28 free fermions in a floor plan of ten rectangles

· A · · ·
B C · · ·
D E F G H
I J · · ·

The lettered columns are 1, 1, 2, 1 and 2 wide, and the rows, from the top, 1, 1, 1 and 2 high. Spinless fermions fill the lowest 28 levels λₙ of the continuum −∇² in their union, which has hard walls. Bound each level and the total energy. How sharp is Yang's inequality?

Bounds are rounded outwards (lower ones down, upper ones up). Gaps and percentages come from the printed bounds.

With area 14, the Li–Yau bound on the sum is 2π×28²/14 ≥ 351.8. Cutting the region into rectangles, and freeing each side that isn't entirely wall, lowers every level. A rectangle's levels are π² times the sum of (half-waves/length)² along x and y:

piece | size | hard on | levels/π²
A | 1×1 | left, right, top | 1 + (1/2)² = 5/4; too high: 1 + (3/2)² = 13/4
BCDEIJ | 2×4 | left, bottom | (1/4)² + (1/8)² = 5/64; (1/4)² + (3/8)² = 13/64; (1/4)² + (5/8)² = 29/64; (3/4)² + (1/8)² = 37/64; (3/4)² + (3/8)² = 45/64; (1/4)² + (7/8)² = 53/64; (3/4)² + (5/8)² = 61/64; (1/4)² + (9/8)² = 85/64; (3/4)² + (7/8)² = 85/64; (5/4)² + (1/8)² = 101/64; (5/4)² + (3/8)² = 109/64; (3/4)² + (9/8)² = 117/64; (1/4)² + (11/8)² = 125/64; (5/4)² + (5/8)² = 125/64; (5/4)² + (7/8)² = 149/64; (3/4)² + (11/8)² = 157/64; (1/4)² + (13/8)² = 173/64; (5/4)² + (9/8)² = 181/64; (7/4)² + (1/8)² = 197/64; (3/4)² + (13/8)² = 205/64; (7/4)² + (3/8)² = 205/64; too high: (5/4)² + (11/8)² = 221/64
FGH | 5×1 | right, bottom, top | (1/10)² + 1 = 101/100; (3/10)² + 1 = 109/100; (1/2)² + 1 = 5/4; (7/10)² + 1 = 149/100; (9/10)² + 1 = 181/100; (11/10)² + 1 = 221/100; (13/10)² + 1 = 269/100; too high: (3/2)² + 1 = 13/4

Hard partitions raise every level:

piece | size | levels/π²
A | 1×1 | 1 + 1 = 2; too high: 1 + 2² = 5
BCDEIJ | 2×4 | (1/2)² + (1/4)² = 5/16; (1/2)² + (1/2)² = 1/2; (1/2)² + (3/4)² = 13/16; 1 + (1/4)² = 17/16; (1/2)² + 1 = 5/4; 1 + (1/2)² = 5/4; 1 + (3/4)² = 25/16; (1/2)² + (5/4)² = 29/16; 1 + 1 = 2; (3/2)² + (1/4)² = 37/16; (1/2)² + (3/2)² = 5/2; (3/2)² + (1/2)² = 5/2; 1 + (5/4)² = 41/16; (3/2)² + (3/4)² = 45/16; 1 + (3/2)² = 13/4; (3/2)² + 1 = 13/4; (1/2)² + (7/4)² = 53/16; (3/2)² + (5/4)² = 61/16; too high: 1 + (7/4)² = 65/16
FGH | 5×1 | (1/5)² + 1 = 26/25; (2/5)² + 1 = 29/25; (3/5)² + 1 = 34/25; (4/5)² + 1 = 41/25; 1 + 1 = 2; (6/5)² + 1 = 61/25; (7/5)² + 1 = 74/25; (8/5)² + 1 = 89/25; (1/5)² + 2² = 101/25; too high: (2/5)² + 2² = 104/25

Crouzeix–Raviart levels μₙ on triangles of diameter at most h give 1/λₙ ≤ 1/μₙ + (0.1893h)² (Liu). This proves λ₃₀ ≥ 39.1, which lets the Lehmann–Goerisch method turn 29 piecewise polynomial Ritz functions into lower bounds. Level by level, there are four lower bounds and two upper ones:

n | ≥ cut | ≥ enclosing 7×5 box | ≥ Liu | ≥ Lehmann | ≤ Ritz | ≤ partitioned
1 | 0.77 | 0.59 | 2.85 | 2.86123 | 2.86124 | 3.09
2 | 2.00 | 1.20 | 4.70 | 4.71793 | 4.71794 | 4.94
3 | 4.47 | 1.78 | 7.53 | 7.56896 | 7.56898 | 8.02
4 | 5.70 | 2.20 | 8.91 | 8.97851 | 8.97854 | 10.27
5 | 6.93 | 2.38 | 10.22 | 10.26838 | 10.26839 | 10.49
6 | 8.17 | 3.39 | 10.87 | 10.94131 | 10.94133 | 11.45
7 | 9.40 | 3.61 | 11.28 | 11.33583 | 11.33584 | 12.34
8 | 9.96 | 3.75 | 11.79 | 11.84833 | 11.84835 | 12.34
9 | 10.75 | 4.35 | 13.07 | 13.13963 | 13.13964 | 13.43
10 | 12.33 | 4.80 | 13.81 | 13.89204 | 13.89206 | 15.43
11 | 12.33 | 5.36 | 15.16 | 15.25511 | 15.25513 | 16.19
12 | 13.10 | 5.43 | 15.60 | 15.70354 | 15.70357 | 17.89
13 | 13.10 | 6.51 | 17.52 | 17.64345 | 17.64347 | 19.74
14 | 14.70 | 6.61 | 17.92 | 18.05422 | 18.05425 | 19.74
15 | 15.57 | 6.77 | 19.60 | 19.73920 | 19.73922 | 19.74
16 | 16.80 | 7.12 | 20.78 | 20.96557 | 20.96561 | 22.83
17 | 17.86 | 7.64 | 23.22 | 23.44002 | 23.44007 | 24.09
18 | 18.04 | 8.12 | 23.29 | 23.53152 | 23.53161 | 24.68
19 | 19.27 | 8.58 | 24.08 | 24.32027 | 24.32034 | 24.68
20 | 19.27 | 8.83 | 24.62 | 24.86486 | 24.86497 | 25.30
21 | 21.81 | 9.53 | 26.37 | 26.67590 | 26.67604 | 27.76
22 | 22.97 | 10.07 | 27.47 | 27.76748 | 27.76760 | 29.22
23 | 24.21 | 10.26 | 29.01 | 29.33614 | 29.33644 | 32.08
24 | 26.54 | 10.67 | 30.35 | 30.70397 | 30.70433 | 32.08
25 | 26.67 | 10.80 | 31.52 | 31.95956 | 31.96014 | 32.70
26 | 27.91 | 11.35 | 32.82 | 33.24576 | 33.24671 | 35.14
27 | 30.37 | 11.44 | 34.82 | 35.28666 | 35.28911 | 37.63
28 | 31.61 | 11.68 | 35.34 | 35.90348 | 35.90648 | 39.88

Below, bracketing sums the cut and partitioned columns, and the finer Liu row and the last row sum theirs. The other rows are separate runs. Rows with a polynomial degree use Lehmann–Goerisch and Ritz, on meshes that are plain or graded towards the re-entrant corners. Liu's totals are compared with the last upper bound.

method | size | total ≥ | total ≤ | gap/upper | time
bracketing | 3 and 3 pieces | 442 | 584 | 24% | –
Liu, h = 0.35 | 816 edges | 478.6 | – | 13% | 0.1 s
Liu, h = 0.088 | 13632 edges | 544.5 | – | 0.99% | 3.6 s
degree 2 | 241 functions | no bound, as Ritz value 29 is 39.12 | 572.8 | – | 30 ms
degree 3 | 577 functions | 541.7 | 551.5 | 1.8% | 90 ms
degree 3, graded | 919 functions | 544.8 | 551.0 | 1.1% | 0.1 s
degree 5, graded | 3621 functions | 549.9488 | 549.9574 | 0.0016% | 0.5 s

In the plane, Yang's second inequality limits each level to three times the mean of those before it. For n = 2 to 28, the Ritz values make that at most 8.59, 11.4, 15.2, 18.1, 20.7, 22.7, 24.3, 25.7, 27.3, 28.7, 30.3, 31.7, 33.3, 34.8, 36.4, 38.1, 40.0, 41.7, 43.3, 44.9, 46.6, 48.3, 50.0, 51.7, 53.5, 55.3, 57.2. It comes closest at n = 3, where Lehmann's bound is 66% of the limit.